A particle in a floor plan of ten rectangles

A · · ·
B C D ·
E F G H
I · · J

The columns are 2, 4, 2 and 2 wide, and the rows, from the top, 2, 3, 1 and 1 high. Bound the lowest eigenvalue λ of the continuum −∇² in the lettered region, with ψ = 0 on its walls. Where is the coarse lower bound's slack?

Bounds are rounded outwards (lower ones down, upper ones up). Gaps come from the printed bounds.

Enlarging the region lowers λ, so the enclosing 10×7 box gives λ ≥ π²(1/100 + 1/49) ≥ 0.3001. Rounding it into a disc of the same area 42 also lowers it (Faber–Krahn), so λ ≥ 2.4048²π/42 ≥ 0.4325. Along a wall-to-wall chord of length ℓ, the kinetic energy is at least π²/ℓ² per unit probability. Summed over the axis-parallel chords through a point, 1/ℓ² is 1/100 + 1/49 = 149/4900 in E; 1/64 + 1/49 = 113/3136 in B; 1/100 + 1/16 = 29/400 in F and G; 1/64 + 1/16 = 5/64 in C and D; 1/100 + 1/4 = 13/50 in H; 1/49 + 1/4 = 53/196 in A and I; and no less in J. So λ ≥ 149π²/4900 ≥ 0.3001.

The inscribed 8×4 rectangle BCDEFG gives λ ≤ 5π²/64 ≤ 0.7711. A better trial state mixes the normalized ground states of two rectangles, each extended by zero: u₁ on BCDEFG (8×4, level 0.7711) and u₂ on ABEI (2×7, level 2.669). Where they overlap, (∫uᵢuⱼ, ∫∇uᵢ·∇uⱼ) is (0.208, 0.0742) for u₁u₂. These are rounded to the safe side, and ψ = 25u₁ + u₂ has ∫ψ² ≥ 636.4 and ∫|∇ψ|² ≤ 488.3165, so λ ≤ 0.7674.

Hersch's method gives each shared edge its own number p, and adds p∫ψ² over that edge to the energy on one side and −p∫ψ² on the other, which changes nothing in total. Each rectangle then separates into intervals with these Robin coefficients at their ends (∞ at walls), and λ is at least the lowest rectangle's level. The table gives each interval's two coefficients and its ground state, with rounded constants and coordinates measured within the rectangle, and adds up the exact levels, each rounded down.

rectangle | x ends: ground state | y ends: ground state | level ≥
A | (∞, ∞): sin(πx/2) | (−1.32, ∞): sinh(1.31(2−y)) | 2.467 − 1.706 = 0.761
B | (∞, −0.22): sin(0.613x) | (0.49, 1.32): sin(0.607(3−y) + 0.43) | 0.375 + 0.367 = 0.742
C | (0.22, 0.41): cos(0.354x − 0.56) | (0.77, ∞): sin(0.783(3−y)) | 0.125 + 0.612 = 0.737
D | (−0.41, ∞): sin(0.361(2−x)) | (0.75, ∞): sin(0.779(3−y)) | 0.130 + 0.606 = 0.736
E | (∞, −0.08): sin(0.731x) | (1.51, −0.49): sin(0.456y + 0.29) | 0.534 + 0.208 = 0.742
F | (0.08, 0.38): cos(0.294x − 0.27) | (∞, −0.77): sin(0.812y) | 0.086 + 0.659 = 0.745
G | (−0.38, 2): sin(0.155(2−x) + 0.077) | (∞, −0.75): sin(0.845y) | 0.023 + 0.713 = 0.736
H | (−2, ∞): sinh(2.00(2−x)) | (1.51, ∞): sin(2.18(1−y)) | −3.995 + 4.740 = 0.745
I | (∞, ∞): sin(πx/2) | (∞, −1.51): sinh(1.30y) | 2.467 − 1.696 = 0.771
J | (∞, ∞): sin(πx/2) | (∞, −1.51): sinh(1.30y) | 2.467 − 1.696 = 0.771

Hence λ ≥ 0.736, set by D and G. Subdividing tightens this. Each row below uses the optimal p on its grid for the lower bound, and Rayleigh–Ritz with piecewise biquadratic functions for the upper one. Graded parts grow as 1:3:5:… from both ends.

parts per side | numbers p | functions | lower | upper | gap/upper | time
1 | 11 | 23 | 0.739 | 0.762 | 3.0% | 6 ms
2 equal | 62 | 125 | 0.743 | 0.755 | 1.6% | 20 ms
4 equal | 284 | 569 | 0.7481 | 0.7531 | 0.66% | 30 ms
8 equal | 1208 | 2417 | 0.7504 | 0.7527 | 0.31% | 0.1 s
8 graded | 1208 | 2417 | 0.75149 | 0.75247 | 0.13% | 0.1 s
16 graded | 4976 | 9953 | 0.75214 | 0.75242 | 0.037% | 0.6 s

The certificate's 0.736 closes 95% of the gap between Faber–Krahn's 0.4325 and the upper bound 0.75242.

With undivided rectangles, the best p makes all 10 levels equal, and their Lagrange multipliers act as probabilities. On the best trial state the 10 inequalities have a total slack of 0.75242 − 0.739 ≈ 0.013. The shares, uncertified, are:

rectangle | multiplier | trial probability | slack
C | 70.6% | 71.9% | 8.0%
B | 12.6% | 11.2% | 46.1%
F | 7.2% | 7.3% | 5.0%
D | 6.5% | 7.1% | 0.3%
E | 1.9% | 1.6% | 26.3%
G | 0.7% | 0.7% | 4.0%
A | 0.3% | 0.1% | 5.1%
I | 0.2% | 0.1% | 4.6%
H | <0.1% | <0.1% | 0.6%
J | <0.1% | <0.1% | <0.1%